Two-dimensional H in a strip of width 10, odd in x and z: a lower bound from the local energy, built term by term

An electron moves in the xz plane at distance r from a charge 1 fixed at the origin, and at distance ρ from the z axis. A hard wall confines it to ρ ≤ 5. E is the lowest level that is odd in x and z. In atomic units
  H = −∇²/2 + V, with V = −1/r.
A large variational calculation gives E ≈ 0.019228 (computed). The task is to prove a lower bound without a basis set.

The configurations are 0 ≤ ρ ≤ r with ρ ≤ 5. The lowest state is unique and has no nodes beyond those that its symmetry forces, so it is χ times a function of r and ρ², where χ = xz. As ∇²χ = 0, ∇²(χf) = χΔf, where Δf = ∇²f + 2∇χ·∇f/χ. Then, off the axis,
  |∇r|² = 1, |∇ρ|² = 1, ∇r·∇ρ = ρ/r, Δr = 5/r, Δρ = 2/ρ.

The local energy of φ = χ exp(−S) is
  W = Hφ/φ = V + ΔS/2 − |∇S|²/2.
For any state ψ of this form, integration by parts gives ⟨ψ|H − W|ψ⟩ = ∫|∇ψ − ψ∇φ/φ|²/2 ≥ 0, so E ≥ inf W (Barta's inequality). Here S must be finite inside the region. It may have cusps, but no kink across a line, which would add a delta function to W. W is concave in the coefficients of S, so optimizing them is a convex problem with one constraint for each configuration, and only a few constraints are active. Adding a multiple of f to S changes W at the rate Δf/2 − ∇S·∇f. It can raise the best bound by at most its coefficient times the sum of these rates, weighted by the active constraints' Lagrange multipliers. Limits are for ε → 0⁺. Where W diverges, the constraint is that its leading coefficient is not negative, and the rates are those of that coefficient. The rates use the printed coefficients. Multipliers and optimized values are only computed. The multipliers add up to 1, apart from those where W diverges, and negligible ones are left out. “Proved” means that W ≥ the bound, with its denominators cleared, was verified rigorously for all configurations by Bernstein subdivision. Proved bounds are rounded down, and the gaps and their percentages come from the bounds and E as printed.

Start with S = αr + β ln(25 − ρ²), for which
  W = (5α − 2)/(2r) − α²/2 − 3β/(25 − ρ²) + 2αβρ²/(r(25 − ρ²)) − 2(β² + β)ρ²/(25 − ρ²)².
With β = −0.5 and α = 0.44, E ≥ −0.037 is proved, which leaves a gap of 0.056 to the computed E.
At the optimum, the active constraints are:
  (1) r = 3.35, ρ = 3.35 (perpendicular to the axis): multiplier 0.92
  (2) r = 1/ε, ρ = 0 (far away, along the axis): W → −α²/2 − 3β/25, multiplier 0.08
Constraint (1) lies on r = ρ, where
  W = (5α − 2)/(2ρ) − 3β/(25 − ρ²) − 2βρ²/(25 − ρ²)² − (α − 2βρ/(25 − ρ²))²/2.

Each new term comes from a scan of simple ones, with constants sized from the variational wave function. Every candidate in turn is added, with all the coefficients roughly optimized, and one is picked by how much of the gap it closes, with a penalty for a long Δf. The other candidates shown are sampled afterwards, favouring those that gain, but leaving out any that beat it or nearly tie. Pairs of the candidates shown are tried too, though some may be skipped. A pair is kept only if it looks clearly better than those tried that include the term picked and have no tiny coefficient. The search also tries dropping a term that it added earlier, or changing any constant in it. These tries are reported only when they are adopted.

Round 1. About 60 candidates are tried for a term γf, including these:
  f = ln(50 + r²), Δf = 12/(50 + r²) − 4r²/(50 + r²)².
  f = r/(2 + ρ²), Δf = 5/(r(2 + ρ²)) − 6r/(2 + ρ²)² − 4ρ²/(r(2 + ρ²)²) + 8rρ²/(2 + ρ²)³. It makes εW → −3γ/4 at r = 1/ε, ρ = 0, so γ ≤ 0.
  f = r/(5 + ρ²), Δf = 5/(r(5 + ρ²)) − 6r/(5 + ρ²)² − 4ρ²/(r(5 + ρ²)²) + 8rρ²/(5 + ρ²)³. It makes εW → −3γ/25 at r = 1/ε, ρ = 0, so γ ≤ 0.
  f = ln(20 + r² − ρ²), Δf = 6/(20 + r² − ρ²) − 4r²/(20 + r² − ρ²)² + 4ρ²/(20 + r² − ρ²)².
  f = ρ²/r, Δf = 6/r − 7ρ²/r³.
  f = ρ⁴/(2 + r)³, Δf = 20ρ²/(2 + r)³ − 39ρ⁴/(r(2 + r)⁴) + 12ρ⁴/(2 + r)⁵.
With all the coefficients optimized again:
  f | rates at (1), (2) | weighted sum | best γ | bound
  ln(50 + r²) | 0.017, 0 | 0.016 | 0.51 | −0.030
  r/(2 + ρ²) | 0.062, −∞ | −∞ | no gain (meaning under about 1% of what is left to gain)
  r/(5 + ρ²) | 0.034, −∞ | −∞ | no gain
  ln(20 + r² − ρ²) | 0.15, 0 | 0.14 | 0.36 | 0.000
  ρ²/r | −0.83, 0 | −0.76 | −0.047 | −0.008
  ρ⁴/(2 + r)³ | −0.35, 0 | −0.32 | −0.18 | −0.003
Keep ln(20 + r² − ρ²), so that S = αr + β ln(25 − ρ²) + γ ln(20 + r² − ρ²).
With γ = 0.36, β = −0.866 and α = 0.4, E ≥ 0.0002 is proved, which leaves a gap of 0.019.
At the optimum, the active constraints are:
  (1) r = 7.2, ρ = 0 (along the axis): multiplier 0.67
  (2) r = 3.9, ρ = 3.9 (perpendicular to the axis): multiplier 0.33
  (3) r = ε, ρ = 0 (at the origin, along the axis): εW → 5α/2 − 1, multiplier 0.093
Constraint (1) lies on ρ = 0, where
  W = (5α − 2)/(2r) − 3β/25 + 3γ/(20 + r²) − 2γr²/(20 + r²)² − (α + 2γr/(20 + r²))²/2.

Round 2. About 55 candidates are tried for a term δf, including these:
  f = r², Δf = 12. It makes ε²W → −2δ² at r = 1/ε, ρ = 0, so δ = 0.
  f = ln(10 + r²), Δf = 12/(10 + r²) − 4r²/(10 + r²)².
  f = r²ρ²/(50 + r²), Δf = 6r²/(50 + r²) + 20ρ²/(50 + r²) − 28r²ρ²/(50 + r²)² + 8r⁴ρ²/(50 + r²)³.
  f = r²ρ²/(20 + r²), Δf = 6r²/(20 + r²) + 20ρ²/(20 + r²) − 28r²ρ²/(20 + r²)² + 8r⁴ρ²/(20 + r²)³.
  f = rρ²/(10 + r), Δf = 6r/(10 + r) + 9ρ²/(r(10 + r)) − 11ρ²/(10 + r)² + 2rρ²/(10 + r)³.
  f = ρ⁴/(2 + r), Δf = 20ρ²/(2 + r) − 13ρ⁴/(r(2 + r)²) + 2ρ⁴/(2 + r)³.
  f = ρ⁴/(2 + r)³.
With all the coefficients optimized again:
  f | rates at (1), (2), (3) | weighted sum | best δ | bound
  ln(10 + r²) | −0.040, −0.15, 0 | −0.076 | −0.26 | 0.0109
  r²ρ²/(50 + r²) | 1.5, −1.2, 0 | 0.61 | 0.0055 | 0.0026
  r²ρ²/(20 + r²) | 2.2, −2.4, 0 | 0.68 | 0.0033 | 0.0017
  rρ²/(10 + r) | 1.3, −1.6, 0 | 0.34 | 0.0055 | 0.0015
  ρ⁴/(2 + r) | 0, −21, 0 | −6.9 | −0.00060 | 0.0038
  ρ⁴/(2 + r)³ | 0, −0.65, 0 | −0.21 | −0.078 | 0.0057
Keep ln(10 + r²), so that S = αr + β ln(25 − ρ²) + γ ln(20 + r² − ρ²) + δ ln(10 + r²).
With δ = −0.26, γ = 0.42, β = −0.943 and α = 0.436, E ≥ 0.0106 is proved, which leaves a gap of 0.0086.
At the optimum, the active constraints are:
  (1) r = 6.7, ρ = 0 (along the axis): multiplier 0.52
  (2) r = 2.25, ρ = 0 (along the axis): multiplier 0.29
  (3) r = 4.15, ρ = 4.15 (perpendicular to the axis): multiplier 0.19

Round 3. About 55 candidates are tried for a term ηf, including these:
  f = rρ², Δf = 6r + 9ρ²/r. It makes εW → 3η at r = 1/ε, ρ = 0, so η ≥ 0.
  f = ρ⁴/(10 + r)³, Δf = 20ρ²/(10 + r)³ − 39ρ⁴/(r(10 + r)⁴) + 12ρ⁴/(10 + r)⁵.
  f = ρ²/(r(10 + r)), Δf = 6/(r(10 + r)) − 7ρ²/(r³(10 + r)) − 7ρ²/(r²(10 + r)²) + 2ρ²/(r(10 + r)³).
  f = ρ⁴, Δf = 20ρ².
  f = ρ⁴/(r³(10 + r)), Δf = 20ρ²/(r³(10 + r)) − 27ρ⁴/(r⁵(10 + r)) − 7ρ⁴/(r⁴(10 + r)²) + 2ρ⁴/(r³(10 + r)³).
  f = ρ²/r.
With all the coefficients optimized again:
  f | rates at (1), (2), (3) | weighted sum | best η | bound
  rρ² | 20, 6.8, −39 | 5.0 | no gain
  ρ⁴/(10 + r)³ | 0, 0, −0.078 | −0.015 | −0.31 | 0.0136
  ρ²/(r(10 + r)) | 0.027, 0.11, −0.093 | 0.028 | 0.019 | 0.0112
  ρ⁴ | 0, 0, −220 | −42 | −0.000096 | 0.0138
  ρ⁴/(r³(10 + r)) | 0, 0, −0.14 | −0.027 | −0.089 | 0.0115
  ρ²/r | 0.45, 1.3, −1.5 | 0.33 | 0.0021 | 0.0113
Keep ρ⁴, so that S = αr + β ln(25 − ρ²) + γ ln(20 + r² − ρ²) + δ ln(10 + r²) + ηρ⁴.
With η = −0.0001, δ = −0.35, γ = 0.47, β = −0.995 and α = 0.4597, E ≥ 0.0136 is proved, which leaves a gap of 0.0056.
At the optimum, the active constraints are:
  (1) r = 4.37, ρ = 2.46 (at 34° to the axis): multiplier 0.74
  (2) r = 2.3, ρ = 1.2 (at 31° to the axis): multiplier 0.16
  (3) r = 4.5, ρ = 4.5 (perpendicular to the axis): multiplier 0.05
  (4) r = 1/ε, ρ = 0 (far away, along the axis): W → −α²/2 − 3β/25, multiplier 0.03
  (5) r = 10, ρ = 0 (along the axis): multiplier 0.02

Round 4. About 55 candidates are tried for a term ζf, including these:
  f = r/(2 + ρ²). It makes εW → −3ζ/4 at r = 1/ε, ρ = 0, so ζ ≤ 0.
  f = ρ⁴/(2 + r).
  f = r²ρ²/(50 + r²).
  f = ln(2 + r), Δf = 5/(r(2 + r)) − 1/(2 + r)².
  f = ρ⁴/(2 + r)³.
With all the coefficients optimized again:
  f | rates at (1), (2), (3), (4), (5) | weighted sum | best ζ | bound
  r/(2 + ρ²) | 0.11, −0.052, 0.094, −∞, −7.6 | −∞ | no gain
  ρ⁴/(2 + r) | 4.6, 2.7, −84, 0, 0 | −0.36 | no gain
  r²ρ²/(50 + r²) | 0.46, 0.40, −7.1, 3, 2 | 0.18 | 0.0036 | 0.0141
  ln(2 + r) | −0.014, 0.12, −0.27, 0, −0.022 | −0.0051 | −0.034 | 0.0139
  ρ⁴/(2 + r)³ | 0.0905, 0.122, −1.45, 0, 0 | 0.014 | 0.0084 | 0.0139
Keep r²ρ²/(50 + r²), so that S = αr + β ln(25 − ρ²) + γ ln(20 + r² − ρ²) + δ ln(10 + r²) + ηρ⁴ + ζr²ρ²/(50 + r²).
With ζ = 0.004, η = −0.00013, δ = −0.4, γ = 0.47, β = −0.988 and α = 0.476, E ≥ 0.0139 is proved, which leaves a gap of 0.0053.
At the optimum, the active constraints are:
  (1) r = 4.71, ρ = 2.84 (at 37° to the axis): multiplier 0.7
  (2) r = 2.31, ρ = 0.95 (at 24° to the axis): multiplier 0.24
  (3) r = 4.46, ρ = 4.46 (perpendicular to the axis): multiplier 0.04
  (4) r = 1/ε, ρ = 0 (far away, along the axis): W → −α²/2 − 3β/25 + 3ζ, multiplier 0.02

Round 5. About 50 candidates are tried for a term κf, including these:
  f = r²ρ²/(20 + r²).
  f = ρ⁴/r, Δf = 20ρ²/r − 11ρ⁴/r³.
  f = ρ², Δf = 6.
  f = ρ²/(2 + r)², Δf = 6/(2 + r)² − 18ρ²/(r(2 + r)³) + 6ρ²/(2 + r)⁴.
  f = ρ²/r.
  f = ρ⁴/(10 + r)², Δf = 20ρ²/(10 + r)² − 26ρ⁴/(r(10 + r)³) + 6ρ⁴/(10 + r)⁴.
The rates are left out, because not all their weighted sums are reliable.
With all the coefficients optimized again:
  f | best κ | bound
  r²ρ²/(20 + r²) | −0.031 | 0.0157
  ρ⁴/r | −0.00064 | 0.0142
  ρ² | −0.0055 | 0.0142
  ρ²/(2 + r)² | 0.058 | 0.0147
  ρ²/r | 0.0068 | 0.0146
  ρ⁴/(10 + r)² | −0.11 | 0.0148
Keep r²ρ²/(20 + r²), so that S = αr + β ln(25 − ρ²) + γ ln(20 + r² − ρ²) + δ ln(10 + r²) + ηρ⁴ + ζr²ρ²/(50 + r²) + κr²ρ²/(20 + r²).
With κ = −0.03, ζ = 0.05, η = −0.00014, δ = −0.35, γ = 0.41, β = −0.974 and α = 0.4826, E ≥ 0.0156 is proved, which leaves a gap of 0.0036.

So far, S = 0.4826r − 0.974 ln(25 − ρ²) + 0.41 ln(20 + r² − ρ²) − 0.35 ln(10 + r²) − 0.00014ρ⁴ + 0.05r²ρ²/(50 + r²) − 0.03r²ρ²/(20 + r²)
gives E ≥ 0.0156. The gap is 6.5% of the first one. Optimized, all the terms give 0.0157, and leaving out one that was added earlier would give:
  without ln(20 + r² − ρ²): −0.007
  without ln(10 + r²): 0.0140
  without ρ⁴: 0.0127
  without r²ρ²/(50 + r²): 0.0139

The search went further. Those steps are left out, as each gained little or was not proved, but they did lead to a better bound. The best one proved is E ≥ 0.0157, which leaves a gap of 0.0035, and comes from
  S = 0.473r − 0.959 ln(25 − ρ²) + 0.53 ln(20 + r² − ρ²) − 0.4 ln(10 + r²) − 0.00005ρ⁴ + 0.04r²ρ²/(50 + r²) − 0.03r²ρ²/(20 + r²) + 0.006ρ².